Delsarte–Yudin bounds for 53 particles on the sphere S² with the soft-core repulsion 1/(1 + (r/1.2)³)

N = 53 classical particles lie on the unit sphere in ℝ³, and r is the chord between two. The energy E sums 1/(1 + (r/1.2)³) over all 1378 pairs, and E₀ is its minimum. Particles may coincide.

Bounds, including those on the energy's second difference in N, are rounded outwards (lower ones down, upper ones up). Gaps and the slack on the trial come from the printed bounds, and shares of the slack are rounded so that they add up.

Write 1/(1 + (r/1.2)³) as f(t), with t = x·y = 1 − r²/2. The zonal polynomials of S² are P₁ = t, P₂ = (3t² − 1)/2, P₃ = (5t³ − 3t)/2, P₄ = (35t⁴ − 30t² + 3)/8, P₅ = (63t⁵ − 70t³ + 15t)/8, … By the addition theorem, each structure factor S_k = 1 + (2/53) Σ_pairs P_k(t) is a sum of squares. For h = Σ c_k P_k,
E = 1404.5 c₀ − 26.5 h(1) + Σ_pairs (f − h) + 26.5 Σ_(k≥1) c_k S_k,
so E₀ ≥ 1404.5 c₀ − 26.5 h(1) if h ≤ f and c₁, c₂, … ≥ 0. Numerically f = 0.459 + 0.408 P₁ + 0.155 P₂ + 0.0232 P₃ − 0.0139 P₄ − 0.0148 P₅ − 0.00867 P₆ + … The negative P₄ term rules out h = f.

Linear programs find h, and interval arithmetic proves h ≤ f. The dual optimum (uncertified) gives a particle w partners at each contact point t, and its first negative S_k shows the least degree worth trying next.
degree | t (w) with w ≥ 0.01 | f(t) | lower bound | next S_k ≤ −0.002 (k ≤ 30) | seconds
1 | −0.019 (52) | 0.373 | 513.3 | S₂ = −25 | 0.05
2 | −1 (13), 0.307 (39) | 0.178, 0.514 | 592.9 | S₃ = −27 | 0.04
3 | −1 (8.8), 0 (35.3), 1 (7.8) | 0.178, 0.379, 1 | 604.263 | – | 0.05

The best of 300 descents puts the particles on 6 sites, to within r = 0.02: 5 sites holding 9 and 1 site holding 8. Pairs of sites lie at t = −1 (×1), −0.999 (×2), −0.021 (×4), 0.0005 (×4), 0.021 (×4). Its S_k start 0.0010, 0.018, 0.088, 31, 0.059, 6.6. Its verified energy gives 604.263 ≤ E₀ ≤ 604.403. Random positions average 633.12, so the correlation energy (the amount that the upper bound saves) is 28.72. Relative to the correlation energy, the gap is 317% at degree 1, 40% at 2 and 0.49% at 3.

A short certificate is exactly
h = 0.44909 + 0.388 P₁ + 0.1397 P₂ + 0.0232 P₃,
with h ≤ f proved on 23 subintervals. It has h(1) = 0.99999 against f(1) = 1, so E₀ ≥ 604.247. Its slack on the trial is 0.156. From unrounded values, the S_k supply 83.9% of that, including S₁ (6.6%), S₂ (42.7%) and S₃ (34.6%). The table shares out the rest, assigning the trial's pairs to the nearest local minimum of f − h.
t | P₁, P₂, P₃ | f | h | pairs | share of slack
−1 | −1, 1, −1 | 0.17763 | 0.17759 | 234 | 6.4%
0.001 | 0.001, −0.5, −0.001 | 0.37960 | 0.37959 | 936 | 8.4%
1 | 1, 1, 1 | 1.00000 | 0.99999 | 208 | 1.3%

The same h gives E₀ ≥ 0.224545N² − 0.499995N for every N.
N | lower | trial's sites × occupancy | upper
51 | 558.541 | 3×9 + 3×8 | 558.777
52 | 581.169 | 4×9 + 2×8 | 581.399
53 | 604.247 | 5×9 + 1×8 | 604.403
54 | 627.77 | 2×9 + 2×8 + 2×7 + 1×6 | 629.44
55 | 651.748 | 1×10 + 5×9 | 651.914
With the best bounds for 53, this puts E₀(54) − 2E₀(53) + E₀(52) between 0.1 and 2.4.

Must particles come close? If all pairs have r ≥ r₀, h ≤ f is only needed there, and degree 30 gives E ≥ 604.301 for r₀ = 0.02 and E ≥ 604.494 for r₀ = 0.05. The last exceeds the upper bound, so every ground state has a pair with r < 0.05.